A wire network of eight cells at flux 1/5 per square

· · 1 · · ·
· · 2 3 4 5
· 6 2 · · ·
7 8 · · · ·

Equal digits mark the unit squares of one cell, and thin wires follow the cells' outlines. With f = 1/5 flux quanta per square, bound the lowest eigenvalue λ of (−i d/ds − a)², where a is the vector potential along a wire and junctions are Kirchhoff. In a superconductor, λ sets the Little–Parks shift of Tc.

Bounds are rounded outwards (lower ones down, upper ones up). Percentages come from the printed bounds.

From the picture's lower left corner, the junctions are at A(2, 3), B(3, 3), C(4, 3), D(5, 3), E(2, 2), F(3, 2), G(4, 2), H(5, 2), I(1, 1), J(2, 1), K(1, 0). A ring of length P whose flux is δ from an integer costs at least (2πδ/P)². Share out each wire's kinetic energy among rings:

cells enclosed | wires | P | flux | level | share | share×level ≥
1 | AB AB′ | 4 | 1/5 | π²/100 | 1/2 | 0.0493
5 | DH DH′ | 4 | 1/5 | π²/100 | 1/6 | 0.0164
7 | IK IK′ | 4 | 1/5 | π²/100 | 1/6 | 0.0164
1, 2 | AB′ AE BF EJ FJ | 8 | 3/5 | π²/100 | 1/3 | 0.0328
2, 3 | AB AE BC CG EJ FG FJ | 8 | 3/5 | π²/100 | 1/4 | 0.0246
2, 6 | AB AE BF EI FJ IJ | 8 | 3/5 | π²/100 | 1/4 | 0.0246
3, 4 | BC BF CD DH FG GH | 6 | 2/5 | 4π²/225 | 5/12 | 0.0731
4, 5 | CD CG DH′ GH | 6 | 2/5 | 4π²/225 | 5/12 | 0.0731
6, 8 | EI EJ IK JK | 6 | 2/5 | 4π²/225 | 5/12 | 0.0731
7, 8 | IJ IK′ JK | 6 | 2/5 | 4π²/225 | 5/12 | 0.0731
1, 2, 3, 4, 6, 8 | AB′ AE BC CD DH EI FG FJ GH IK JK | 16 | 7/5 | π²/400 | 1/12 | 0.0020
1, 2, 3, 6, 7, 8 | AB′ AE BC CG EI FG FJ IK′ JK | 16 | 7/5 | π²/400 | 1/12 | 0.0020

No wire's shares may exceed 1 in all, and each wire collects share×level from every ring through it. The phase θ is for later.

wire | cells beside it | ℓ | θ = 2πf∫x dy | share used | cost per probability
AB | 1, 2 | 1 | 0 | 1 | 0.0493 + 0.0246 + 0.0246 = 0.0985
AB′ | 1 | 3 | −2π/5 | 1 | 0.0493 + 0.0328 + 0.0020 + 0.0020 = 0.0861
AE | 2 | 1 | −4π/5 | 1 | 0.0328 + 0.0246 + 0.0246 + 0.0020 + 0.0020 = 0.0860
BC | 3 | 1 | 0 | 5/6 | 0.0246 + 0.0731 + 0.0020 + 0.0020 = 0.1017
BF | 2, 3 | 1 | −6π/5 | 1 | 0.0328 + 0.0246 + 0.0731 = 0.1305
CD | 4 | 1 | 0 | 11/12 | 0.0731 + 0.0731 + 0.0020 = 0.1482
CG | 3, 4 | 1 | −8π/5 | 3/4 | 0.0246 + 0.0731 + 0.0020 = 0.0997
DH | 4, 5 | 1 | −2π | 2/3 | 0.0164 + 0.0731 + 0.0020 = 0.0915
DH′ | 5 | 3 | −12π/5 | 7/12 | 0.0164 + 0.0731 = 0.0895
EI | 6 | 2 | −2π/5 | 5/6 | 0.0246 + 0.0731 + 0.0020 + 0.0020 = 0.1017
EJ | 2, 6 | 1 | −4π/5 | 1 | 0.0328 + 0.0246 + 0.0731 = 0.1305
FG | 3 | 1 | 0 | 5/6 | 0.0246 + 0.0731 + 0.0020 + 0.0020 = 0.1017
FJ | 2 | 2 | −6π/5 | 1 | 0.0328 + 0.0246 + 0.0246 + 0.0020 + 0.0020 = 0.0860
GH | 4 | 1 | 0 | 11/12 | 0.0731 + 0.0731 + 0.0020 = 0.1482
IJ | 6, 8 | 1 | 0 | 2/3 | 0.0246 + 0.0731 = 0.0977
IK | 7, 8 | 1 | −2π/5 | 2/3 | 0.0164 + 0.0731 + 0.0020 = 0.0915
IK′ | 7 | 3 | 0 | 2/3 | 0.0164 + 0.0731 + 0.0020 = 0.0915
JK | 8 | 2 | −4π/5 | 1 | 0.0731 + 0.0731 + 0.0020 + 0.0020 = 0.1502

The cheapest wire bounds the whole, so λ ≥ 0.0860, set by AE and FJ. From above, London's trial state has constant modulus. If its phase winds (0, 1, 0, 0, 0, 0, 0, 0) times around the cells, its loop currents 2πj obey Kirchhoff's equations, with lengths as resistances and winding − flux as the source:

4j₁ − j₂ = −1/5
−j₁ + 6j₂ − j₃ − j₆ = 1 − 2/5
−j₂ + 4j₃ − j₄ = −1/5
−j₃ + 4j₄ − j₅ = −1/5
−j₄ + 4j₅ = −1/5
−j₂ + 4j₆ − j₈ = −1/5
4j₇ − j₈ = −1/5
−j₆ − j₇ + 4j₈ = −1/5

Thus j ≈ (−0.0305, 0.0781, −0.0505, −0.0801, −0.0700, −0.0505, −0.0700, −0.0801), and Σj×(right side) ≈ 0.1332. Times 4π², over the total length 27, this gives λ ≤ 0.1948. The windings (0, 0, 0, 0, 0, 0, 0, 0) give the next-lowest value, 0.2469.

Solving on each wire gives an exact count. The levels below k² number Σ⌊kℓ/π⌋ plus the negative pivots of the Hermitian matrix with diagonal Σ cot kℓ and off-diagonals −Σexp(iθ)/sin kℓ.

Here every kℓ is below π, so only the pivots count.

k | pivots, A to K | count
0.4296 | 4.66, 5.04, 5.40, 3.59, 3.42, 3.53, 2.99, 0.428, 4.70, 2.32, 0.0040 | 0
0.4297 | 4.65, 5.03, 5.40, 3.59, 3.42, 3.53, 2.99, 0.426, 4.70, 2.32, −0.0020 | 1

The count gives 0.184556 ≤ λ ≤ 0.184643. The rings reach 47% of that upper bound, and London's exceeds it by 5.5%.

The three methods at this and other fields:

flux f | rings' bound, best shares | λ | London's bound | windings
1/12 | 0.0267 | 0.0425 to 0.0426 | 0.0429 | (0, 0, 0, 0, 0, 0, 0, 0)
1/6 | 0.0922 | 0.153 to 0.154 | 0.172 | (0, 0, 0, 0, 0, 0, 0, 0)
1/5 | 0.0905 | 0.184556 to 0.184643 | 0.195 | (0, 1, 0, 0, 0, 0, 0, 0)
1/4 | 0.116 | 0.239 to 0.240 | 0.251 | (0, 1, 0, 0, 0, 0, 0, 0)
1/3 | 0.0937 | 0.307 to 0.308 | 0.412 | (0, 1, 0, 0, 0, 0, 0, 0)
5/12 | 0.0503 | 0.348 to 0.349 | 0.438 | (0, 1, 0, 1, 0, 0, 0, 1)
1/2 | 0.154 | 0.380 to 0.381 | 0.512 | (0, 1, 1, 0, 1, 1, 1, 0)